Three-index conditions on a few orbitals: HSiO⁺ with Si–O at 1.8 Å, (8e, 8o)

The model geometry is linear, with these bond lengths in Å: Si–O 1.50; Si–H 1.49. From there Si–O is set to 1.8 Å, the pieces moving rigidly. H is the Coulomb Hamiltonian of 8 electrons in the 8 natural orbitals of a ¹A₁ CASSCF/def2-SVP solution, with 7 inner orbitals (5 a₁, 1 b₁, 1 b₂) kept full. This finite model is defined by its integrals in double precision, and its lower bounds say nothing about the continuum.

Orbitals (C2v labels; main atomic weights):
1 (a₁): σ(Si–H); Si 3s 46%, H 1s 38%
2 (b₁), 3 (b₂): π(Si–O); O 2p 80%, Si 3p 19%
4 (a₁): σ(Si–O); O 2p 62%, Si 3p 21%
5 (a₁): σ*(Si–O, Si–H); Si 3s 39%, O 2p 31%
6 (b₁), 7 (b₂): π*(Si–O); Si 3p 69%, O 2p 19%, non-valence 12%
8 (a₁): σ*(Si–H); Si 3p 42%, H 1s 37%, non-valence 12%

The determinant Φ with occupations |22220000⟩ lies at −363.7381 hartree. E is H's lowest singlet eigenvalue, in millihartree (mEh) from there, and −E will be called the correlation energy. On which orbitals must T1 and T2′ be imposed to mend the DQG lower bound?

Energy bounds are rounded outwards (lower ones down, upper ones up). The gaps and percentages that follow come from the printed numbers.

⟨H⟩ is linear in the one- and two-electron density matrices (the moments), so its minimum under conditions that every state obeys is a lower bound, here certified in interval arithmetic. The minimizing moments are called the optimum. With annihilators a, occupations n = a†a and their total N, ⟨B†B⟩ ≥ 0 for any linear combination B of monomials aa (D), a†a† (Q) or a†a (G). For aaa (T1) or a†aa (T2), the three-electron terms cancel in ⟨B†B + BB†⟩ ≥ 0. T2′ is ⟨B†B + CC†⟩ ≥ 0, where C is of type a†aa and B adds single annihilators to it. The moments are spin-invariant, and obey the sum rules ⟨X(N − 8)⟩ = ⟨XS_z⟩ = 0 for X = 1 or a†a.

Full CI (492 ¹A₁ functions) gives a state Ψ with the leading weights |22220000⟩ 0.867, |21120110⟩ 0.019, |21211100⟩ 0.018, |22111010⟩ 0.018, |20220200⟩ 0.015, |22020020⟩ 0.015 and occupations 1.971, 1.914, 1.914, 1.913, 0.096, 0.086, 0.086, 0.019. Ψ proves E ≤ −195.80 and is numerically exact, so a lower bound's gap to that is its own slack. DQG gives E ≥ −214.66 in 0.2 s, a gap of 18.86 mEh, or 9.6% of the correlation energy.

Restricted to k orbitals, T1 and T2′ are matrices with one row for each operator, or k(2k² − k + 1) spin-adapted rows. The DQG optimum, with (uncertified) occupations 1.960, 1.897, 1.897, 1.900, 0.121, 0.100, 0.100, 0.024, violates them by over 10⁻⁵ on 9 of the 28 pairs, 36 of the 56 triples and 69 of the 70 quadruples of orbitals. An eigenvalue is the least value of a condition's mean square over B with coefficients of norm 1. Each line below adds the conditions on one of the most violated sets to DQG, or on all sets of a size at once, as separate matrices.
orbitals | rows | lowest eigenvalue | E ≥ | DQG gap closed
{1,6} | 14 | −0.0025 | −214.65 | 0.1%
{1,7} | 14 | −0.0025 | −214.65 | 0.1%
{1,4,5} | 48 | −0.0069 | −214.35 | 1.6%
{1,4,6} | 48 | −0.0053 | −214.51 | 0.8%
{1,4,7} | 48 | −0.0053 | −214.51 | 0.8%
{1,4,5,8} | 116 | −0.013 | −211.13 | 19%
{1,2,4,7} | 116 | −0.0093 | −214.31 | 1.9%
{1,3,4,6} | 116 | −0.0093 | −214.31 | 1.9%
{1,2,3,4} | 116 | −0.0090 | −214.27 | 2.1%
all pairs | 392 | – | −214.47 | 1.0%
all triples | 2688 | – | −213.60 | 5.6%
all quadruples | 8120 | – | −210.10 | 24%

Now grow the best of those quadruples, 1 [σ(Si–H)], 4 [σ(Si–O)], 5 [σ*(Si–O, Si–H)] and 8 [σ*(Si–H)], by adding each time the orbital that exposes the lowest eigenvalue. The DQG optimum violates T1 on the set. Take B₁ = a₈↑a₅↑a₄↑ and B₂ = a₈↑a₅↑a₁↑ (braces are anticommutators).
rounded mean of | Ψ | DQG
{B₁†, B₁} = n₄↑n₅↑n₈↑ + (1−n₄↑)(1−n₅↑)(1−n₈↑) = 1 − n₄↑ − n₅↑ − n₈↑ + n₄↑n₅↑ + n₄↑n₈↑ + n₅↑n₈↑ | 0.004 | −0.001
{B₂†, B₂} = n₁↑n₅↑n₈↑ + (1−n₁↑)(1−n₅↑)(1−n₈↑) | 0.002 | −0.001
{B₁†, B₂} = [n₅↑n₈↑ − (1−n₅↑)(1−n₈↑)]a†₄↑a₁↑ = −(1 − n₅↑ − n₈↑)a†₄↑a₁↑ | 0.002 | 0.004
The last column's −0.001 for B₁ is already impossible, and the cross term makes it worse. For B = B₁ − B₂, ⟨B†B + BB†⟩ = −0.001 − 0.001 − 2×0.004 = −0.010, against 0.002 in Ψ.
The DQG optimum violates T2′ on the set. For B = a†₈↓a₈↑a₅↑, {B†, B} = n₅↑n₈↑(1−n₈↓) + (1−n₅↑)(1−n₈↑)n₈↓ = n₈↓ + n₅↑n₈↑ − n₅↑n₈↓ − n₈↑n₈↓ has the mean 0.0014 in Ψ, but −0.0013 in that optimum. With 116 rows on {1,4,5,8} (0.3 s), E ≥ −211.13: 19% of the DQG gap is closed.

Adding orbital 2, 3, 6 or 7 would expose an eigenvalue of −0.0046, −0.0046, −0.0052 or −0.0052, so 6 [π*(Si–O)] is next. The previous optimum violates T1 on the enlarged set. Take B₁ = a₆↑a₅↑a₁↓ and B₂ = a₈↑a₆↑a₁↓.
rounded mean of | Ψ | optimum
{B₁†, B₁} = n₁↓n₅↑n₆↑ + (1−n₁↓)(1−n₅↑)(1−n₆↑) = 1 − n₁↓ − n₅↑ − n₆↑ + n₁↓n₅↑ + n₁↓n₆↑ + n₅↑n₆↑ | 0.0121 | 0.0068
{B₂†, B₂} = n₁↓n₆↑n₈↑ + (1−n₁↓)(1−n₆↑)(1−n₈↑) | 0.0070 | 0.0008
{B₁†, B₂} = −[n₁↓n₆↑ − (1−n₁↓)(1−n₆↑)]a†₅↑a₈↑ = (1 − n₁↓ − n₆↑)a†₅↑a₈↑ | 0.0062 | 0.0059
In the last column the cross term's size exceeds the Cauchy–Schwarz limit √(0.0068×0.0008) = 0.0023. For B = B₁ − B₂, ⟨B†B + BB†⟩ = 0.0068 + 0.0008 − 2×0.0059 = −0.0042, against 0.0067 in Ψ.
The previous optimum violates T2′ on the enlarged set. Take B₁ = n₁↑a₆↑, B₂ = n₁↓a₆↑, B₃ = a†₄↓a₆↓a₁↑ and B₄ = a†₁↓a₆↓a₁↑, with {B₂†, B₃} = 0.
rounded mean of | Ψ | optimum
{B₁†, B₁} = n₁↑n₆↑ + n₁↑(1−n₆↑) = n₁↑ | 0.98556 | 0.98077
{B₂†, B₂} = n₁↓n₆↑ + n₁↓(1−n₆↑) | 0.98556 | 0.98077
{B₃†, B₃} = n₁↑(1−n₄↓)n₆↓ + (1−n₁↑)n₄↓(1−n₆↓) | 0.01731 | 0.00919
{B₄†, B₄} = n₁↑(1−n₁↓)n₆↓ + (1−n₁↑)n₁↓(1−n₆↓) | 0.00458 | 0.00321
{B₁†, B₂} = n₁↑n₁↓n₆↑ + n₁↑n₁↓(1−n₆↑) = n₁↑n₁↓ | 0.98107 | 0.97524
{B₁†, B₃} = −a†₄↓a₆↓a₁↑a†₁↑a†₆↑a₁↑ = a†₄↓a†₆↑a₆↓a₁↑ | 0.00089 | 0.00217
{B₁†, B₄} = −a†₁↓a₆↓a₁↑a†₁↑a†₆↑a₁↑ = a†₁↓a†₆↑a₆↓a₁↑ | −0.00010 | 0.00231
{B₂†, B₄} = −a†₁↓a†₆↑a₁↓a†₁↓a₆↓a₁↑ = −a†₁↓a†₆↑a₆↓a₁↑ | 0.00010 | −0.00231
{B₃†, B₄} = −[n₁↑n₆↓ − (1−n₁↑)(1−n₆↓)]a†₁↓a₄↓ = (1 − n₁↑ − n₆↓)a†₁↓a₄↓ | 0.00480 | 0.00518
For B = B₁ − B₂ + B₃ − 3B₄, the last column gives ⟨B†B + BB†⟩ = 0.98077 + 0.98077 + 0.00919 + 9×0.00321 − 2×0.97524 + 2×0.00217 − 6×0.00231 − 6×0.00231 − 6×0.00518 = −0.00532, against 0.04169 in Ψ. With 230 rows on {1,4,5,6,8} (0.6 s), E ≥ −210.75: 21% of the DQG gap is closed.

Adding orbital 2, 3 or 7 would expose an eigenvalue of −0.010, −0.0073 or −0.0088, so 2 [π(Si–O)] is next. The previous optimum violates T1 on the enlarged set. For B = a₆↑a₂↓a₂↑, {B†, B} = n₂↑n₂↓n₆↑ + (1−n₂↑)(1−n₂↓)(1−n₆↑) = 1 − n₂↑ − n₂↓ − n₆↑ + n₂↑n₂↓ + n₂↑n₆↑ + n₂↓n₆↑ has the mean 0.002 in Ψ, but −0.002 in that optimum.
The previous optimum violates T2′ on the enlarged set. Take B₁ = a†₅↓a₆↑a₄↑, B₂ = a†₅↓a₆↑a₁↑ and B₃ = a†₆↓a₆↑a₂↑.
rounded mean of | Ψ | optimum
{B₁†, B₁} = n₄↑(1−n₅↓)n₆↑ + (1−n₄↑)n₅↓(1−n₆↑) = n₅↓ − n₄↑n₅↓ + n₄↑n₆↑ − n₅↓n₆↑ | 0.0455 | 0.0493
{B₂†, B₂} = n₁↑(1−n₅↓)n₆↑ + (1−n₁↑)n₅↓(1−n₆↑) | 0.0362 | 0.0349
{B₃†, B₃} = n₂↑n₆↑(1−n₆↓) + (1−n₂↑)(1−n₆↑)n₆↓ | 0.0054 | 0.0030
{B₁†, B₂} = [(1−n₅↓)n₆↑ − n₅↓(1−n₆↑)]a†₄↑a₁↑ = −(n₅↓ − n₆↑)a†₄↑a₁↑ | −0.0027 | −0.0048
{B₁†, B₃} = −[n₆↑ + (1−n₆↑)]a†₄↑a†₆↓a₅↓a₂↑ = −a†₄↑a†₆↓a₅↓a₂↑ | 0.0094 | 0.0105
{B₂†, B₃} = −[n₆↑ + (1−n₆↑)]a†₁↑a†₆↓a₅↓a₂↑ = −a†₁↑a†₆↓a₅↓a₂↑ | 0.0042 | 0.0072
For B = B₁ + B₂ − 4B₃, the last column gives ⟨B†B + BB†⟩ = 0.0493 + 0.0349 + 16×0.0030 − 2×0.0048 − 8×0.0105 − 8×0.0072 = −0.0190, against 0.0539 in Ψ. With 402 rows on {1,2,4,5,6,8} (1 s), E ≥ −208.62: 32% of the DQG gap is closed.

Adding orbital 3 or 7 would expose an eigenvalue of −0.0091 or −0.0065, so 3 [π(Si–O)] is next. With 644 rows on {1,2,3,4,5,6,8} (1.5 s), E ≥ −206.72: 42% of the DQG gap is closed.

Orbital 7 [π*(Si–O)] comes last. With 968 rows on {1,2,3,4,5,6,7,8} (2.8 s), E ≥ −198.13: 88% of the DQG gap is closed, and 2.33 mEh (1.2% of the correlation energy) is left.

Leaving one orbital out loses part of the full gain, from DQG to T1 and T2′ on all orbitals:
orbital | occupation in Ψ | E ≥ | share of the full gain lost
1 [σ(Si–H)] | 1.971 | −208.95 | 65%
2 [π(Si–O)] | 1.914 | −207.01 | 54%
3 [π(Si–O)] | 1.914 | −207.01 | 54%
4 [σ(Si–O)] | 1.913 | −211.05 | 78%
5 [σ*(Si–O, Si–H)] | 0.096 | −210.36 | 74%
6 [π*(Si–O)] | 0.086 | −206.72 | 52%
7 [π*(Si–O)] | 0.086 | −206.72 | 52%
8 [σ*(Si–H)] | 0.019 | −205.17 | 43%